Ising model on the layered tetragonal lattice, with J₁, J₂, J₃, J₅ and J₆

The infinite layered tetragonal lattice consists of the integer points (x, y, z), with metric R² = 2x² + 2y² + 3z². Each site has a spin σ = ±1, and H = Σ J σᵢσⱼ, counting each pair once, with couplings labelled by symmetry class.

class | R² | example | pairs per site
1 | 2 | (0,0,0) to (1,0,0) | 2
2 | 3 | (0,0,0) to (0,0,1) | 1
3 | 4 | (0,0,0) to (1,1,0) | 2
5 | 7 | (0,0,0) to (1,1,1) | 4
6 | 8 | (0,0,0) to (2,0,0) | 2

Bound the ground-state energy per site, E₀, for (J₁, J₂, J₃, J₅, J₆) = (12, 8, 8, 1, 3), (12, −4, 4, 1, 2), (−12, −9, 2, 6, 8), (12, 2, 5, −3, 8) and (6, 2, 1, −1, −1).

With spatial averages C = ⟨σᵢσⱼ⟩, the energy per site is E = 2J₁C₁ + J₂C₂ + 2J₃C₃ + 4J₅C₅ + 2J₆C₆. An inequality that holds in every state of a small cluster can be averaged over all the cluster's symmetry images. That makes it a linear constraint on these moments in any configuration, periodic or not. Below, a, b, c, … are the values on a cluster's sites, in order, and brackets give the classes of their pairs. Each step adds a constraint that the last optimum violates, and minimizes E again. The steps were picked from a wider search, with the final certificate known.

For (12, 8, 8, 1, 3), E = 24C₁ + 8C₂ + 16C₃ + 4C₅ + 6C₆. Term by term, E ≥ −58 at the moments (C₁, C₂, C₃, C₅, C₆) = (−1, −1, −1, −1, −1).
On the right triangle a (0,0,0), b (1,0,0), c (0,1,0) [ab, ac in class 1; bc in 3], ⟨(a+b+c)²⟩ = 3 + 4C₁ + 2C₃ ≥ 1, as the sum is odd, so L₁ = 1 + 2C₁ + C₃ ≥ 0. It was −2 at the last optimum; now linear programming gives E ≥ −34 at (0, −1, −1, −1, −1).
On the right triangle a (0,0,0), b (1,1,0), c (0,0,1) [ac in 2; ab in 3; bc in 5], (a+b+c)² ≥ 1 gives L₂ = 1 + C₂ + C₃ + C₅ ≥ 0. It was −2; now E ≥ −26 at (−1, −1, 1, −1, −1).
On (0,0,0), (1,0,0), (2,0,0) [ab, bc in 1; ac in 6], (a+b+c)² ≥ 1 gives L₃ = 1 + 2C₁ + C₆ ≥ 0. It was −2, but (0, −1, −1, 1, −1) still reaches −26.
On (0,0,0), (2,0,0), (1,1,0) [ac, bc in 3; ab in 6], (a+b+c)² ≥ 1 gives L₄ = 1 + 2C₃ + C₆ ≥ 0. It was −2; now E ≥ −22 at (−1/3, −1, −1/3, 1/3, −1/3).
On the centred square a (0,−1,0), b (−1,0,0), c (0,0,0), d (1,0,0), e (0,1,0) [ac, bc, cd, ce in 1; ab, ad, be, de in 3; ae, bd in 6], ⟨(a+b+c+d+e)²⟩ = 5 + 8C₁ + 8C₃ + 4C₆ ≥ 1, so L₅ = 1 + 2C₁ + 2C₃ + C₆ ≥ 0. It was −2/3; now E ≥ −20 at (−1/2, −1, 0, 0, 0).
The certificate is E + 20 = 6L₁ + 4L₂ + 3L₃ + 3L₅ + 4(1 + C₂), in which no term is negative. From above, a search of periodic cells suggests σ = −1 only where 2x + y + 2z ≡ 0, 1 mod 4 (4-site cell). Per cell 6 of 8, 4 of 4, 4 of 8, 8 of 16 and 4 of 8 pairs are antiparallel, which matches the optimum, so E₀ = −20.
Relative to the ordering energy (a uniformly random configuration’s energy minus this one’s), 20, the gap went 190%, 70%, 30%, 30%, 10%, 0, and dropping one constraint reopens it to 30% (L₁), 20% (L₂), 30% (L₃) or 10% (L₅). For general couplings the multipliers are J₁ − 2J₆ on L₁, 4J₅ on L₂, (J₁ − 2J₃ + 4J₅ + 2J₆)/2 on L₃, (2J₃ + 2J₆ − J₁ − 4J₅)/2 on L₅ and J₂ − 4J₅ on (1 + C₂). Varying J₂ alone, the proof holds for J₂ ≥ 4.

For (12, −4, 4, 1, 2), E = 24C₁ − 4C₂ + 8C₃ + 4C₅ + 4C₆. With L₁ to L₅, E ≥ −20 at (−1, 1, 1, −1, 1).
On the sites of L₂, (b+c−a)² ≥ 1 gives L₆ = 1 − C₂ − C₃ + C₅ ≥ 0. It was −2; now E ≥ −16 at (−1/2, 1, 0, 0, 0).
The certificate is E + 16 = 8L₁ + 2L₃ + 2L₅ + 4L₆. Take σ = −1 only where 2x + y ≡ 0, 1 mod 4 (4-site cell). Per cell 6 of 8, 0 of 4, 4 of 8, 8 of 16 and 4 of 8 pairs are antiparallel, which matches the optimum, so E₀ = −16.
Relative to the ordering energy, 16, the gap went 25%, 0, and dropping one constraint reopens it to 50% (L₁), 25% (L₃), 8.3% (L₅) or 25% (L₆). The simpler choice of σ = −1 only where x + y + z ≡ 0 mod 2 (2-site cell) has moments (−1, −1, 1, −1, 1), so the certificate's nonzero term is L₅ = 2, and it lies 2·2 = 4 above the lower bound.

For (−12, −9, 2, 6, 8), E = −24C₁ − 9C₂ + 4C₃ + 24C₅ + 16C₆. With L₁ to L₆, E ≥ −64 at (1, 0, 0, −1, −1).
On (0,0,0), (2,0,0), (1,1,1) [ac, bc in 5; ab in 6], (a+b+c)² ≥ 1 gives L₇ = 1 + 2C₅ + C₆ ≥ 0. It was −2; now E ≥ −49 at (1, 1, 0, 0, −1).
On the sites of L₃, (a−b+c)² ≥ 1 gives L₈ = 1 − 2C₁ + C₆ ≥ 0. It was −2; now E ≥ −45 at (1, 1, −1, −1, 1).
On the sites of L₁, (b+c−a)² ≥ 1 gives L₉ = 1 − 2C₁ + C₃ ≥ 0. It was −2; now E ≥ −95/3 at (1/3, 1, −1/3, −1/3, −1/3).
On the sites of L₅, ⟨(a+b−c+d+e)²⟩ = 5 − 8C₁ + 8C₃ + 4C₆ ≥ 1, so L₁₀ = 1 − 2C₁ + 2C₃ + C₆ ≥ 0. It was −2/3; now E ≥ −57/2 at (1/2, 1/2, 0, −1/2, 0).
On a (0,−1,0), b (−1,0,0), c (0,0,0), d (1,0,0), e (0,1,0), f (1,0,1), g (0,1,1), add these lines, whose means follow the arrows:
  −(ac + bc + cd + ce) → −4C₁
  −(df + eg) → −2C₂
  ab − fg → 0, in class 3
  af + bg + dg + ef → 4C₅
  ae + bd → 2C₆
Over 2⁷ states the least sum is −4, so L₁₁ = 2 − 2C₁ − C₂ + 2C₅ + C₆ ≥ 0. It was −1/2; now E ≥ −25 at (0, 1, 0, 0, −1).
The certificate is E + 25 = 2L₆ + 4L₇ + 2L₈ + 3L₁₀ + 7L₁₁. Take σ = −1 only where x − y ≡ 0, 1 mod 4 (4-site cell). Per cell 4 of 8, 0 of 4, 4 of 8, 8 of 16 and 8 of 8 pairs are antiparallel, which matches the optimum, so E₀ = −25.
Relative to the ordering energy, 25, the gap went 156%, 96%, 80%, 27%, 14%, 0, and dropping one constraint reopens it to 16% (L₇), 8.0% (L₈), 2.7% (L₁₀) or 14% (L₁₁). Dropping just L₆ costs nothing. For general couplings the multipliers are 2J₁ − 2J₂ − 4J₅ + 4J₆ on L₆, J₁ + 2J₆ on L₇, 2J₆ − J₃ − 2J₅ on L₈, J₁ − J₂ + J₃ − 2J₅ + 2J₆ on L₁₀ and J₂ + 4J₅ − 2J₁ − 4J₆ on L₁₁. Varying J₆ alone, the proof holds for 15/2 ≤ J₆ ≤ 39/4.

For (12, 2, 5, −3, 8), E = 24C₁ + 2C₂ + 10C₃ − 12C₅ + 16C₆. With L₁ to L₁₁, E ≥ −30 at (0, −1, 0, 1, −1).
On the sites of L₇, (a+b−c)² ≥ 1 gives L₁₂ = 1 − 2C₅ + C₆ ≥ 0. It was −2; now E ≥ −20 at (−1/2, −1, 0, 1/2, 0).
On the sites of L₂, (a−b+c)² ≥ 1 gives L₁₃ = 1 + C₂ − C₃ − C₅ ≥ 0. It was −1/2; now E ≥ −19 at (−1/2, −1/2, 0, 1/2, 0).
On the sites of L₁₁, add:
  ac + bc + cd + ce → 4C₁
  df + eg → 2C₂
  ab − fg → 0, in class 3
  −(af + bg + dg + ef) → −4C₅
  ae + bd → 2C₆
Over 2⁷ states the least sum is −4, so L₁₄ = 2 + 2C₁ + C₂ − 2C₅ + C₆ ≥ 0. It was −1/2; now E ≥ −18 at (−1/2, 0, 0, 1/2, 0).
The certificate is E + 18 = 5L₃ + 5L₅ + 4L₁₂ + 2L₁₄. Take σ = −1 only where x − y + 2z ≡ 0, 1 mod 4 (4-site cell). Per cell 4 of 8, 4 of 4, 4 of 8, 8 of 16 and 8 of 8 pairs are antiparallel, and the moments are (0, −1, 0, 0, −1), so E₀ = −18.
Relative to the ordering energy, 18, the gap went 67%, 11%, 5.6%, 0, and dropping one constraint reopens it to 37% (L₃), 19% (L₅), 44% (L₁₂) or 5.6% (L₁₄). The simpler choice of σ = −1 only where x + y ≡ 0 mod 2 (2-site cell) has moments (−1, 1, 1, 1, 1), so the certificate's nonzero term is L₅ = 2, and it lies 5·2 = 10 above the lower bound.

For (6, 2, 1, −1, −1), E = 12C₁ + 2C₂ + 2C₃ − 4C₅ − 2C₆. With L₁ to L₁₄, E ≥ −14 at (−1, 1, 1, 1, 1).
The certificate is E + 14 = 4L₁ + 2L₁₃ + 4(1 + C₁) + 2(1 − C₅) + 2(1 − C₆). Take σ = −1 only where x + y ≡ 0 mod 2 (2-site cell). Per cell 4 of 4, 0 of 2, 0 of 4, 0 of 8 and 0 of 4 pairs are antiparallel, which matches the optimum, so E₀ = −14.
Relative to the ordering energy, 14, dropping one constraint reopens the gap to 14% (L₁). Dropping just L₁₃ costs nothing. As C₂ = 1 + L₁ + L₁₃ − 2(1 + C₁) − (1 − C₅), and C₂ ≤ 1 always, any configuration within ε of E₀ has 1 − (1/2)ε ≤ C₂ ≤ 1.

The searches whose results were kept took 1 s.